Quantum Max Cut on a strip of 8 edge-sharing triangles, with weights

On 10 qubits, hᵢⱼ = (1 − SWAPᵢⱼ)/2 projects on a singlet. Bound the top eigenvalue λ of Σ w hᵢⱼ over the 17 edges:
w = 3 on 1–3, 4–5, 5–6, 6–7, 8–10
w = 2 on 1–2, 4–6, 5–7, 9–10
w = 1 on 2–3, 2–4, 3–4, 3–5, 6–8, 7–8, 7–9, 8–9

Bounds are rounded outwards (lower ones down, upper ones up). Percentages come from the printed bounds, and the share of λ that the matching achieves is rounded down.

Any state's score bounds λ from below. A maximum cut, {1,4,7,10} | {2,3,5,6,8,9}, misses 2–3, 3–5, 5–6, 6–8, 8–9, and scores 24/2 as a product state. Singlets on the matching 1–3, 4–5, 6–7, 8–10 leave 1/4 on the other edges, and score 12 + 19/4 = 16.75.

From above, a star of d edges has Σh ≤ (d+1)/2, so the positive parts of 2⟨h⟩ − 1 form a fractional matching. Its dual, yᵢ + yⱼ ≥ w with y = 2 on {1,5,6,10} and 1 on {3,4,7,8} (0 elsewhere), gives λ ≤ (31 + 12)/2 = 21.5.

Squares of Hermitian operators are nonnegative, and expand by h² = h and {hᵢⱼ, hᵢₖ} = (hᵢⱼ + hᵢₖ − hⱼₖ)/2. Images are under (1 10)(2 9)(3 8)(4 7)(5 6).
  (3 − 3h₁,₃ − h₃,₅)² = 9 − 7.5h₁,₃ − 3.5h₃,₅ − 1.5h₁,₅, weight 11, 2 images
  (9 − 4h₂,₄ − 2h₃,₄ − 6h₄,₅ − 3h₄,₆)² = 81 − 34h₂,₄ − 19h₃,₄ − 45h₄,₅ − 27h₄,₆ − 4h₂,₃ − 12h₂,₅ − 6(h₂,₆ + h₃,₅) − 3h₃,₆ − 9h₅,₆, weight 3, 2 images
  (3 − 2(h₁,₂ + h₁,₃ + h₂,₃))² = 9 − 6(h₁,₂ + h₁,₃ + h₂,₃), weight 35, 2 images
  (3 − 2(h₃,₄ + h₃,₅ + h₄,₅))² = 9 − 6(h₃,₄ + h₃,₅ + h₄,₅), weight 8, 2 images
  (3 − 2(h₄,₅ + h₄,₆ + h₅,₆))² = 9 − 6(h₄,₅ + h₄,₆ + h₅,₆), weight 22, 2 images
The weighted sum is ≥ 0, with constant 2×11×9 + 2×3×81 + 2×35×9 + 2×8×9 + 2×22×9 = 1854. Dropping non-edges, each coefficient of −h should reach 105w:
  1–2, 9–10: 35×6 = 210
  1–3, 8–10: 11×7.5 + 35×6 = 292.5, short by 22.5 each
  2–3, 8–9: 3×4 + 35×6 = 222
  2–4, 7–9: 3×34 = 102, short by 3 each
  3–4, 7–8: 3×19 + 8×6 = 105
  3–5, 6–8: 11×3.5 + 3×6 + 8×6 = 104.5, short by 0.5 each
  4–5, 6–7: 3×45 + 8×6 + 22×6 = 315
  4–6, 5–7: 3×27 + 22×6 = 213
  5–6: 2×3×9 + 2×22×6 = 318
Since h ≤ 1, λ ≤ (1854 + 52)/105 < 18.1524.

Diagonalization certifies 17.20355 ≤ λ ≤ 17.20356. Measured from the lower end, the stars are 25% off and these squares 5.5%. At level k of a hierarchy, a semidefinite program finds the best sum of squares of degree-k polynomials in Paulis or swaps:
  Pauli level 1 (25 moments): λ ≤ 21.5926, 26% off
  swap level 1 (355 moments, 0.1 s): λ ≤ 17.2969, 0.54% off
  Pauli level 2 (355 moments, 0.2 s): λ ≤ 17.2275, 0.14% off
  swap level 1 plus products of two edges (1321 moments, 4 s): λ ≤ 17.20356, <0.001% off

Uncertified ⟨h⟩ at swap level 1 (in brackets, the top eigenstate), for one edge of each symmetry class: 0.49 (0.48) on 1–2, 0.93 (0.94) on 1–3, 0.07 (0.07) on 2–3, 0.51 (0.40) on 2–4, 0.35 (0.30) on 3–4, 0.23 (0.21) on 3–5, 0.85 (0.94) on 4–5, 0.42 (0.42) on 4–6, 0.21 (0.11) on 5–6.

Total spin 5 scores 0. For each lower total spin S, the top eigenvalue, and its bound from swap level 1 with ⟨hS²⟩ = S(S+1)⟨h⟩ imposed:
  S = 4, irrep [9,1], dimension 10 − 1 = 9: x/2 ≈ 6.163, where x⁴ − 25x³ + 200x² − 564x + 300 = 0; bound 6.186
  S = 3, irrep [8,2], dimension 45 − 10 = 35: 10.397; bound 10.886
  S = 2, irrep [7,3], dimension 120 − 45 = 75: 14.413; bound 14.909
  S = 1, irrep [6,4], dimension 210 − 120 = 90: 17.204; bound 17.285
  S = 0, irrep [5,5], dimension 252 − 210 = 42: 17.186; bound 17.244
Only S = 0 and 1 have bounds reaching λ.

By the printed squares alone, the matching achieves 16.75/18.1524 ≥ 92.2% of λ.